The minimal polynomial of three Pauli strings on two qubits

Each site has a spin ½ with Pauli matrices X, Y, Z, and a string is a product of these. Without writing a matrix, find the lowest eigenvalue E₀ of
  (a) H = Z₂ − 3Z₁X₂ − 3Y₁Z₂
  (b) H = 2Z₂ + Z₁X₂ + 2Y₁Z₂
  (c) H = −2Z₂ + 2Z₁X₂ + Y₁Z₂

(a) In H², only commuting pairs leave cross terms:
  2(Z₂)(−3Y₁Z₂) = −6Y₁
  2(−3Z₁X₂)(−3Y₁Z₂) = −18X₁Y₂
Multiplying on,
  H² = 19 − 6Y₁ − 18X₁Y₂
  H³ = 37Z₂ − 111Z₁X₂ − 117Y₁Z₂
  H⁴ = 721 − 228Y₁ − 684X₁Y₂

Try H⁴ = a + bH + cH² + dH³. Four of the coefficients require
  Y₁: −6c = −228
  constant: a + 19c = 721
  Z₂: b + 37d = 0
  Y₁Z₂: −3b − 117d = 0
The only solution is a = −1, b = 0, c = 38, d = 0, and it fits every string. No lower degree works, so the eigenvalues are exactly the roots of x⁴ − 38x² + 1 = (x² − 6x − 1)(x² + 6x − 1). The factor x² + 6x − 1 first vanishes at −3 − √10 ≈ −6.16 and x² − 6x − 1 first vanishes at 3 − √10 ≈ −0.16. The lowest root is −3 − √10 ≈ −6.1623.

Dividing out that root leaves q(x) = x³ + (−3 − √10)x² + (−19 + 6√10)x − 3 + √10, with q(E₀) = −240 − 72√10, and the projector on the lowest level is
  q(H)/q(E₀) = (1/4)[1 − (√10/10)Z₂ + (3√10/10)Z₁X₂ + Y₁Z₂ − (√10/10)Y₁ − (3√10/10)X₁Y₂].
Its trace is 4·(1/4) = 1, the number of ground states, and each coefficient in the bracket is that string's mean over them. As a check, ⟨H⟩ = −√10/10 − 3·(3√10/10) − 3 = −3 − √10.

(b) The cross terms are
  2(2Z₂)(2Y₁Z₂) = 8Y₁
  2(Z₁X₂)(2Y₁Z₂) = −4X₁Y₂
Multiplying on,
  H² = 9 + 8Y₁ − 4X₁Y₂
  H³ = 34Z₂ + 17Z₁X₂ + 38Y₁Z₂
  H⁴ = 161 + 144Y₁ − 72X₁Y₂

Try H⁴ = a + bH + cH² + dH³. Four of the coefficients require
  Y₁: 8c = 144
  constant: a + 9c = 161
  Z₂: 2b + 34d = 0
  Y₁Z₂: 2b + 38d = 0
The only solution is a = −1, b = 0, c = 18, d = 0, which fits every string and gives x⁴ − 18x² + 1 = (x² − 4x − 1)(x² + 4x − 1). The factor x² + 4x − 1 first vanishes at −2 − √5 ≈ −4.24 and x² − 4x − 1 first vanishes at 2 − √5 ≈ −0.24. The lowest root is −2 − √5 ≈ −4.2361.

Now q(x) = x³ + (−2 − √5)x² + (−9 + 4√5)x − 2 + √5, with q(E₀) = −80 − 32√5, and
  q(H)/q(E₀) = (1/4)[1 − (2√5/5)Z₂ − (√5/5)Z₁X₂ − Y₁Z₂ + (2√5/5)Y₁ − (√5/5)X₁Y₂].
Its trace is 4·(1/4) = 1. As a check, ⟨H⟩ = 2·(−2√5/5) − √5/5 + 2·(−1) = −2 − √5.

(c) The cross terms are
  2(−2Z₂)(Y₁Z₂) = −4Y₁
  2(2Z₁X₂)(Y₁Z₂) = −4X₁Y₂
Multiplying on,
  H² = 9 − 4Y₁ − 4X₁Y₂
  H³ = −22Z₂ + 22Z₁X₂ + 25Y₁Z₂
  H⁴ = 113 − 72Y₁ − 72X₁Y₂

Try H⁴ = a + bH + cH² + dH³. Four of the coefficients require
  Y₁: −4c = −72
  constant: a + 9c = 113
  Z₂: −2b − 22d = 0
  Y₁Z₂: b + 25d = 0
The only solution is a = −49, b = 0, c = 18, d = 0, which fits every string and gives x⁴ − 18x² + 49 = (x² − 2x − 7)(x² + 2x − 7). The factor x² + 2x − 7 first vanishes at −1 − 2√2 ≈ −3.83 and x² − 2x − 7 first vanishes at 1 − 2√2 ≈ −1.83. The lowest root is −1 − 2√2 ≈ −3.8284.

Now q(x) = x³ + (−1 − 2√2)x² + (−9 + 4√2)x − 7 + 14√2, with q(E₀) = −64 − 16√2, and
  q(H)/q(E₀) = (1/4)[1 + (√2/2)Z₂ − (√2/2)Z₁X₂ − Y₁Z₂ − (√2/2)Y₁ − (√2/2)X₁Y₂].
Its trace is 4·(1/4) = 1. As a check, ⟨H⟩ = −2·(√2/2) + 2·(−√2/2) − 1 = −1 − 2√2.